An off-centre donor in a parabolic well and a perpendicular magnetic field

The confinement has ω_z = 0.1, and B = 0.2 lies along z. In effective atomic units and without spin, H = ½(p + A)² + 0.005(z − 2)² − 1/r, with A = (−0.1y, 0.1x, 0). Enclose E, the lowest level with L_z = m = −2, in the 3D continuum.

Bounds, including intermediate ones, are rounded outwards (lower ones down, upper ones up). Gaps and percentages come from the printed numbers.

In this sector H = H₀ − 1/r with H₀ = ½p² + 0.005ρ² + 0.005z² − 0.02z − 0.18, where ρ² = x² + y². Its transverse frequency is 0.1. Its spectrum in the sector starts at E₀ = 3·0.1 + 0.5·0.1 − 0.2 = 0.15.

Dropping the harmonic terms leaves the Coulomb level n = 3, so E ≥ −1/18 − 0.2. By the diamagnetic inequality, 0.498(p + A)² − 1/r ≥ −0.5/0.996. The rest of H is at least 0.0035, so E ≥ −0.4986. The tangent 0.005ρ² ≥ 0.1519 − 1.155/ρ² turns |m| = 2 into 1.3 and n into 2.3, so dropping the well in z, E ≥ −0.1427. Giving 0.235p² to the attraction puts its level n = 3 at −(1/18)/0.47. Then H₀ − 0.235p² starts at 0.35·√0.53 − 0.2 ≥ 0.0548. Together, E ≥ −0.0635. From above, the trial function r² e^(−λr) with nℓ = 3d has ⟨H⟩ = 0.5λ² − (1/3)λ − 0.18 + 0.07/λ², and λ = 0.72 gives E ≤ −0.0257.

To prove E ≥ ε, show that H − ε has no negative eigenvalue. For a share t of the kinetic energy, write H − ε = [t(p² + λ²)/2 − 1/r] + W. The bracket is diagonal in the Sturmians, which are Coulomb functions with the common exponent λ and ⟨1/r⟩ = 1. Its entries are tλn − 1, with n = radial nodes + ℓ + 1, so only the first few are negative. If W ≥ 0, then W ≥ WP(PWP)⁻¹PW for any projector P (Aronszajn), and with P on a few Sturmians that leaves a finite matrix. For one function φ, with w = ⟨s, Wφ⟩ on each Sturmian s, the determinant changes sign, so that one negative eigenvalue is lifted, if ⟨φ, Wφ⟩ + Σw²/(tλn − 1) < 0. Sturmians left out of a table have w = 0.

Take t = 0.389, λ = 0.8 and ε = −0.0514. Then H₀ − 0.1945p² starts at 0.35·√0.611 − 0.2 ≥ 0.073582. That is at least ε + tλ²/2 = 0.07308, so W ≥ 0. For the single Sturmian φ with nℓ = 3d,
  Wφ = [1.4664/r − 0.4486 + 0.005ρ² + 0.005z² − 0.02z]φ.
The table has each operator's element between s and φ at λ = 1. By scaling, w is their sum with the weights −0.4486/0.8 = −0.56075, 0.005/0.8³ ≈ 0.0097656, 0.005/0.8³ ≈ 0.0097656 and −0.02/0.8² = −0.03125, plus 1.4664 for s = φ.
s (nℓ) | overlap | ρ² | z² | z | w | tλn − 1 | w²/(tλn − 1)
3d | 3 | 36 | 6 | 0 | 0.1943 | −0.0664 | −0.5686
4d | −√6/2 | −18√6 | −3√6 | 0 | 0.1844 | 0.2448 | 0.1389
4f | 0 | 0 | 0 | 2√6 | −0.1531 | 0.2448 | 0.09575
5d | 0 | 36√21/7 | 6√21/7 | 0 | 0.2685 | 0.556 | 0.1297
5f | 0 | 0 | 0 | −√3 | 0.05413 | 0.556 | 0.005270
5g | 0 | −30√7/7 | 30√7/7 | 0 | 0 | 0.556 | 0
6d | 0 | −9√14/7 | −3√14/14 | 0 | −0.05481 | 0.8672 | 0.003464
6g | 0 | 3√70/7 | −3√70/7 | 0 | 0 | 0.8672 | 0
The last column and ⟨φ, Wφ⟩ = 0.1943 add up to −0.0012 < 0. That lifts the bracket's only negative entry, so E ≥ −0.0514.

A mixture φ = Σ c·s does better, at t = 0.22, λ = 1.2 and ε = −0.05. Then H₀ − 0.11p² starts at 0.35·√0.78 − 0.2 ≥ 0.10911. That covers ε + tλ²/2 = 0.1084. With ⟨X⟩ for ⟨s, Xφ⟩ at λ = 1.2,
  w = ⟨s, Wφ⟩ = 0.936·n·c − 0.85⟨1⟩ + 0.005⟨ρ²⟩ + 0.005⟨z²⟩ − 0.02⟨z⟩.
s (nℓ) | c | ⟨1⟩ | ⟨ρ²⟩ | ⟨z²⟩ | ⟨z⟩ | w | tλn − 1 | w²/(tλn − 1)
3d | 15 | 47.706 | 608.57 | 101.43 | 8.0070 | 4.960 | −0.208 | −118.3
4d | −10 | −53.320 | −1208.2 | −201.36 | −14.226 | 1.119 | 0.056 | 22.36
4f | 2 | 7.8452 | 106.27 | 53.136 | 99.379 | −0.3710 | 0.056 | 2.458
5d | 3 | 28.090 | 1274.5 | 212.42 | 12.329 | −2.648 | 0.32 | 21.91
5f | −1 | −6.524 | −160.5 | −80.23 | −100.6 | 1.674 | 0.32 | 8.757
5g | 0 | 0 | −275.3 | 275.3 | 19.68 | −0.3936 | 0.32 | 0.48
6d | 0 | −6.124 | −781.9 | −130.3 | −5.410 | 0.7526 | 0.584 | 0.9699
6f | 0 | 1.768 | 120.7 | 60.33 | 47.56 | −1.549 | 0.584 | 4.109
6g | 0 | 0 | 255.0 | −255.0 | −14.13 | 0.2826 | 0.584 | 0.14
7d | 0 | 0 | 265.0 | 44.17 | 0.9644 | 1.527 | 0.848 | 2.750
7f | 0 | 0 | −46.68 | −23.34 | −9.149 | −0.1671 | 0.848 | 0.033
7g | 0 | 0 | −109.8 | 109.8 | 3.372 | −0.06744 | 0.848 | 0.0054
8d | 0 | 0 | −38.66 | −6.444 | 0 | −0.2255 | 1.112 | 0.046
8f | 0 | 0 | 7.434 | 3.717 | 0 | 0.05576 | 1.112 | 0.0028
Here Σ cw = 52.85 and the last column sums to −54.28. Their total is negative, so E ≥ −0.05.

Now P takes all Sturmians with n ≤ N. The upper bound is Rayleigh–Ritz's in the same shells, with its own λ, and both are checked in interval arithmetic.
N | functions | λ | t | lower | upper | gap/binding | seconds, given λ
3 | 1 | 0.8 | 0.389 | −0.0514 | −0.025 | 0.13 | 0.01
4 | 3 | 1 | 0.2897 | −0.04999 | −0.0425 | 0.038 | 0.01
5 | 6 | 1.2 | 0.2201 | −0.04952 | −0.0470 | 0.013 | 0.01
7 | 15 | 1.2 | 0.2197 | −0.049059 | −0.04889 | 8.5e-4 | 0.02
9 | 28 | 1.2 | 0.2197 | −0.0490257 | −0.0490147 | 5.5e-5 | 0.02
12 | 55 | 1.5 | 0.1522 | −0.04902295 | −0.049022463 | 2.4e-6 | 0.04
16 | 105 | 1.5 | 0.15 | −0.04902251927 | −0.04902251832 | 4.8e-9 | 0.03
The binding energy obeys 0.19902251832 ≤ E₀ − E ≤ 0.19902251927, and relative gaps use its lower end. The earlier lower bounds fall short of the best upper one by 104% (free atom), 226% (diamagnetic inequality), 47% (tangent), 7.3% (shared kinetic energy), 1.2% (one-function projection) and 0.49% (mixture).

Keeping only the lowest angular momenta, at N = 9 and the same λ, with t searched afresh:
max ℓ | its weight in ψ at N = 16 (uncertified) | lower | upper
2 | 0.9206 | −0.0526 | −0.038
3 | 0.0760 | −0.049093 | −0.04823
4 | 0.0033 | −0.0490270 | −0.048981
5 | 9.5e-5 | −0.0490265 | −0.0490137
6 | 2.1e-6 | −0.0490257 | −0.0490147

The best Ritz function's moments (uncertified), with the first trial's in brackets, are ⟨1/r⟩ ≈ 0.221 (0.240), ⟨ρ²⟩ ≈ 22.4 (23.1), ⟨z²⟩ ≈ 5.12 (3.86) and ⟨z⟩ ≈ 1.12 (0).

Other levels, bounded the same way:
sector | level | lower | upper | level − E ≥ | ≤
m = 0 | 1 | −0.46643 | −0.46641 | −0.41741 | −0.41738
m = −1 | 1 | −0.12090 | −0.12088 | −0.07188 | −0.07185
m = −3 | 1 | −0.01603 | −0.01602 | 0.03299 | 0.03301

The sector's lowest level of H + gz is concave in g, and its slope is the mean ⟨z⟩. So the chords between lower bounds at ±g and E ≤ −0.04902251832 enclose that mean.
g | lower at g | lower at −g | mean ≥ | ≤
0.006 | −0.04337205283 | −0.05684550207 | 0.94 | 1.31
0.0006 | −0.04836204958 | −0.04970467459 | 1.100 | 1.137
0.00006 | −0.04895549881 | −0.04908975659 | 1.1169 | 1.1207